Local energies of the spin-½ XXZ ladder with unequal legs

Each cell n ∈ ℤ has spins aₙ and bₙ of length ½ (ħ = 1), and

H = Σₙ [aˣₙaˣₙ₊₁ + aʸₙaʸₙ₊₁ + 2 aᶻₙaᶻₙ₊₁ − 0.75 (bˣₙbˣₙ₊₁ + bʸₙbʸₙ₊₁) − 1.5 bᶻₙbᶻₙ₊₁ + 0.25 (aˣₙbˣₙ + aʸₙbʸₙ) + 0.5 aᶻₙbᶻₙ].

Bound the ground-state energy per cell, e, by Barta's inequality with Jastrow functions.

Bounds are rounded outwards (lower ones down, upper ones up). Gaps come from the printed bounds.

No pattern of turns by π about z, repeating every one or two cells, makes all off-diagonal elements negative. So replace each by minus its size, which gives an energy e′ ≤ e. The gaps below include e − e′. The ground state is then nonnegative, so for any ψ > 0, e′ is an average of the local energy Hψ/ψ per cell over configurations, and at least its minimum. A pattern lists the sites in the order a₁, b₁, a₂, … and repeats.

For ψ = 1 the local energy is 0.25 on ↑↑, −0.125 on ↑↓, 0.4375 on ↑↑↑↓, −1.4375 on ↑↑↓↑, −1.25 on ↑↓↓↑ and −1 on ↑↑↓↑↓↑, and a search of all patterns finds nothing lower than −1.4375.

For ψ = Πₙ u^(2 aᶻₙbᶻₙ) v^(2 aᶻₙaᶻₙ₊₁) w^(2 bᶻₙbᶻₙ₊₁), lowering aᶻₙ and raising aᶻₙ₊₁ multiplies ψ by u^(−2bᶻₙ + 2bᶻₙ₊₁) v^(−2aᶻₙ₋₁ + 2aᶻₙ₊₂); lowering bᶻₙ and raising bᶻₙ₊₁, by u^(−2aᶻₙ + 2aᶻₙ₊₁) w^(−2bᶻₙ₋₁ + 2bᶻₙ₊₂); lowering aᶻₙ and raising bᶻₙ, by v^(−2aᶻₙ₋₁ − 2aᶻₙ₊₁) w^(2bᶻₙ₋₁ + 2bᶻₙ₊₁) (with the values before the move).

pattern | local energy | at u = 9/10, v = 5/8, w = 4/3
↑↑ | 0.25 | 0.2500
↑↓ | −0.125v⁻²w⁻² | −0.1800
↑↑↑↓ | 0.875 − 0.0625v⁻²w² − 0.375w² | −0.0761
↑↑↓↑ | −0.875 − 0.0625v²w⁻² − 0.5v² | −1.08405
↑↑↓↓ | −0.375u⁻²w² − 0.5u⁻²v² | −1.0642
↑↓↓↑ | −0.25 − 0.125v²w² − 0.375u²w² − 0.5u²v² | −1.0350
↑↑↑↑↓↑↓↑ | −0.375 − 0.25v⁻² − 0.0625w⁻² | −1.0502
↑↑↓↓↓↑↑↓ | 0.375 − 0.125(u⁻²v⁻² + u²v⁻²) − 0.09375(u⁻²w² + u²w²) − 0.25w² | −1.0645

Each piece of the local energy depends on at most seven consecutive spins, so a configuration is a path through overlapping words, and the lowest is a cycle. The table shows a few, including the lowest from a search of them all, the pattern ↑↑↓↑, so e ≥ −1.0841.

A matrix-product state of bond dimension 32 gives e ≤ −0.994. Each row below optimizes one factor for every product of z components of its type and of even degree. Distances count places in the order above. The factors printed above were simplified, so a row of the same type can do better. A gap is the distance to −0.994 as a fraction of |e| ≈ 0.994.

products | factors | e ≥ | gap | some lowest patterns | time
pairs, distance ≤ 1 | 2 | −1.4375 | 45% | ↑↑↓↑ | 0.01 s
pairs, distance ≤ 2 | 4 | −1.076 | 8.2% | ↑↑↓↑, ↑↓↓↑, ↑↓↓↓ | 0.02 s
pairs, distance ≤ 3 | 6 | −1.073 | 7.9% | ↑↑↓↑, ↑↓↓↓, ↑↑↑↑↓↑↓↑ | 0.04 s
pairs, distance ≤ 4 | 8 | −1.065 | 7.1% | ↑↑↓↑, ↑↓↓↓, ↑↑↑↑↓↑↓↑ | 0.1 s
pairs, distance ≤ 5 | 10 | −1.064 | 7.0% | ↑↑↓↑, ↑↓↓↓, ↑↑↑↑↓↑↓↑ | 0.3 s
pairs, distance ≤ 6 | 12 | −1.025 | 3.1% | ↑↑↓↑, ↑↓↓↓, ↑↑↑↑↓↑↑↑↓↑↓↑ | 2 s
degree ≤ 4, distance ≤ 3 | 8 | −1.072 | 7.8% | ↑↑↓↑, ↑↑↓↓, ↑↓↓↑ | 0.07 s
degree ≤ 4, distance ≤ 4 | 16 | −1.063 | 6.9% | ↑↑↓↑, ↑↓↓↓, ↑↑↑↑↓↑↓↑ | 0.6 s

So local energies and that state give −1.025 ≤ e ≤ −0.994. The lower bound comes from the optimized factors of the row “pairs, distance ≤ 6”, by a separate certificate that is not printed. For comparison, locally translation-invariant density matrices on eight spins give e ≥ −1.060 (0.3 s), a gap of 0.066, which is 2.1 times wider than the 0.031 of local energies.